A rational local energy for a quadratic-plus-quartic potential in three dimensions

(a) A particle in three dimensions has H = −∇² + V with V = r⁴/2 − r²/2 (ħ²/2m = 1). E₀ is its lowest energy with angular momentum ℓ = 3. Bound E₀ by Barta's inequality, with a polynomial factor in the positive function, and by a trial state.
(b) As in (a), with V = r⁴ − r²/2.

Bounds are rounded outwards (lower ones down, upper ones up). Gaps and percentages come from the rounded numbers as printed.

(a) Writing ψ = r³Yf(r), with Y a spherical harmonic, makes f a radial function in 9 dimensions, with ∇²f = f″ + 8f′/r and weight r⁸.

If f > 0 and U = Hf/f, the energy of any gf is ∫f²(g′² + Ug²) with the same weight, so E₀ ≥ inf U.

Take f = φ = e^(−3r²/4). Then
  f′/φ = −3r/2
  ∇²f/φ = 9r²/4 − 27/2
  U = r⁴/2 − 11r²/4 + 27/2
  U − 311/32 = r⁴/2 − 11r²/4 + 121/32 = (1/2)(r² − 11/4)² ≥ 0
so E₀ ≥ 311/32 > 9.7187.

Take f = (1 + 3r²/8)φ with φ = e^(−15r²/16). Then
  f′/φ = −45r³/64 − 9r/8
  ∇²f/φ = 675r⁴/512 − 45r²/8 − 81/8
  U = (3r⁶/16 − 515r⁴/512 + 41r²/8 + 81/8)/(1 + 3r²/8)
  (3r² + 8)(U − 403/40) = 3r⁶/2 − 515r⁴/64 + 431r²/40 + 2/5 = (3/2)r²(r² − 11/4)² + (13/64)(r² − 7/5)² + 3/1600 ≥ 0
so E₀ ≥ 403/40 = 10.075.

Take f = (1 + r²/2 + r⁴/5)φ with φ = e^(−6r²/5). Then
  f′/φ = −12r⁵/25 − 2r³/5 − 7r/5
  ∇²f/φ = 144r⁶/125 − 132r⁴/25 − 26r²/25 − 63/5
  U = (r⁸/10 − 501r⁶/500 + 553r⁴/100 + 27r²/50 + 63/5)/(1 + r²/2 + r⁴/5)
  (2r⁴ + 5r² + 10)(U − 521/50) = r⁸ − 501r⁶/50 + 1723r⁴/50 − 467r²/10 + 109/5 = (r⁴ − 501r²/100 + 14/3)² + 797r⁴/30000 + 3r²/50 + 1/45 ≥ 0
so E₀ ≥ 521/50 = 10.42.

Upper bound. The mean energy of any trial state is at least E₀. Take f = φ = r e^(−r²), so that f′/φ = 1/r − 2r. Averaging over the normalized φ², ⟨rⁿ⁺²⟩/⟨rⁿ⟩ = (n + 11)/4, so ⟨1/r²⟩ = 4/9, ⟨r²⟩ = 11/4 and ⟨r⁴⟩ = 143/16. Then
  kinetic = ⟨4r² − 4 + 1/r²⟩ = 11 − 4 + 4/9 = 67/9
  potential = ⟨r⁴/2 − r²/2⟩ = 143/32 − 11/8 = 99/32
and E₀ ≤ 67/9 + 99/32 = 3035/288 < 10.5382.

A more flexible state does better. Take f = (1 + r²)φ with φ = e^(−13r²/12), so that f′/φ = −13r³/6 − r/6. Averaging over the normalized φ², ⟨rⁿ⁺²⟩/⟨rⁿ⟩ = 3(n + 9)/13, so ⟨r²⟩ = 27/13, ⟨r⁴⟩ = 891/169, ⟨r⁶⟩ = 2673/169 and ⟨r⁸⟩ = 120285/2197. Then
  norm = ⟨r⁴ + 2r² + 1⟩ = 891/169 + 54/13 + 1 = 1762/169
  kinetic = ⟨169r⁶/36 + 13r⁴/18 + r²/36⟩ = 297/4 + 99/26 + 3/52 = 2031/26
  potential = ⟨r⁸/2 + r⁶/2 − r⁴/2 − r²/2⟩ = 120285/4394 + 2673/338 − 891/338 − 27/26 = 69444/2197
and E₀ ≤ (2031/26 + 69444/2197)/(1762/169) < 10.5241.

So 10.4200 ≤ E₀ ≤ 10.5241, a gap of 0.98% of the height above the bottom of the well (10.6). Numerically (uncertified) E₀ ≈ 10.51531. On the same scale the lower bounds 9.7187, 10.0750 and 10.4200 miss it by 7.5%, 4.2% and 0.90%, and the upper bounds 10.5382 and 10.5241 by 0.22% and 0.083%.

(b) Take f = φ = e^(−r²). Then
  f′/φ = −2r
  ∇²f/φ = 4r² − 18
  U = r⁴ − 9r²/2 + 18
  U − 207/16 = r⁴ − 9r²/2 + 81/16 = (r² − 9/4)² ≥ 0
so E₀ ≥ 207/16 > 12.937.

Take f = (1 + r²/2)φ with φ = e^(−5r²/4). Then
  f′/φ = −5r³/4 − 3r/2
  ∇²f/φ = 25r⁴/8 − 10r² − 27/2
  U = (r⁶/2 − 19r⁴/8 + 19r²/2 + 27/2)/(1 + r²/2)
  (r² + 2)(U − 67/5) = r⁶ − 19r⁴/4 + 28r²/5 + 1/5 = r²(r² − 12/5)² + (1/20)(r² − 2)² + r²/25 ≥ 0
so E₀ ≥ 67/5 = 13.4.

Take f = (1 + 3r²/5 + 3r⁴/10)φ with φ = e^(−23r²/15). Then
  f′/φ = −23r⁵/25 − 16r³/25 − 28r/15
  ∇²f/φ = 1058r⁶/375 − 3749r⁴/375 − 296r²/225 − 84/5
  U = (3r⁸/10 − 3557r⁶/1500 + 8023r⁴/750 + 367r²/450 + 84/5)/(1 + 3r²/5 + 3r⁴/10)
  (3r⁴ + 6r² + 10)(U − 413/30) = 3r⁸ − 3557r⁶/150 + 9851r⁴/150 − 670r²/9 + 91/3 = 3(r⁴ − 3557r²/900 + 31/10)² + (57551/270000)(r² − 510/233)² + 337/699 ≥ 0
so E₀ ≥ 413/30 > 13.766.

Upper bound. Take f = φ = r^(3/4) e^(−5r²/4), so that f′/φ = 3/(4r) − 5r/2. Averaging over the normalized φ², ⟨rⁿ⁺²⟩/⟨rⁿ⟩ = (2n + 21)/10, so ⟨1/r²⟩ = 10/17, ⟨r²⟩ = 21/10 and ⟨r⁴⟩ = 21/4. Then
  kinetic = ⟨25r²/4 − 15/4 + 9/(16r²)⟩ = 105/8 − 15/4 + 45/136 = 165/17
  potential = ⟨r⁴ − r²/2⟩ = 21/4 − 21/20 = 21/5
and E₀ ≤ 165/17 + 21/5 = 1182/85 < 13.906.

A more flexible state does better. Take f = (1 + r²)φ with φ = e^(−11r²/8), so that f′/φ = −11r³/4 − 3r/4. Averaging over the normalized φ², ⟨rⁿ⁺²⟩/⟨rⁿ⟩ = 2(n + 9)/11, so ⟨r²⟩ = 18/11, ⟨r⁴⟩ = 36/11, ⟨r⁶⟩ = 936/121 and ⟨r⁸⟩ = 28080/1331. Then
  norm = ⟨r⁴ + 2r² + 1⟩ = 36/11 + 36/11 + 1 = 83/11
  kinetic = ⟨121r⁶/16 + 33r⁴/8 + 9r²/16⟩ = 117/2 + 27/2 + 81/88 = 6417/88
  potential = ⟨r⁸ + 3r⁶/2 − r²/2⟩ = 28080/1331 + 1404/121 − 9/11 = 42435/1331
and E₀ ≤ (6417/88 + 42435/1331)/(83/11) < 13.890.

So 13.766 ≤ E₀ ≤ 13.890, a gap of 0.89% of the height above the bottom of the well (13.9). Numerically (uncertified) E₀ ≈ 13.8797. On the same scale the lower bounds 12.937, 13.400 and 13.766 miss it by 6.8%, 3.5% and 0.82%, and the upper bounds 13.906 and 13.890 by 0.19% and 0.074%.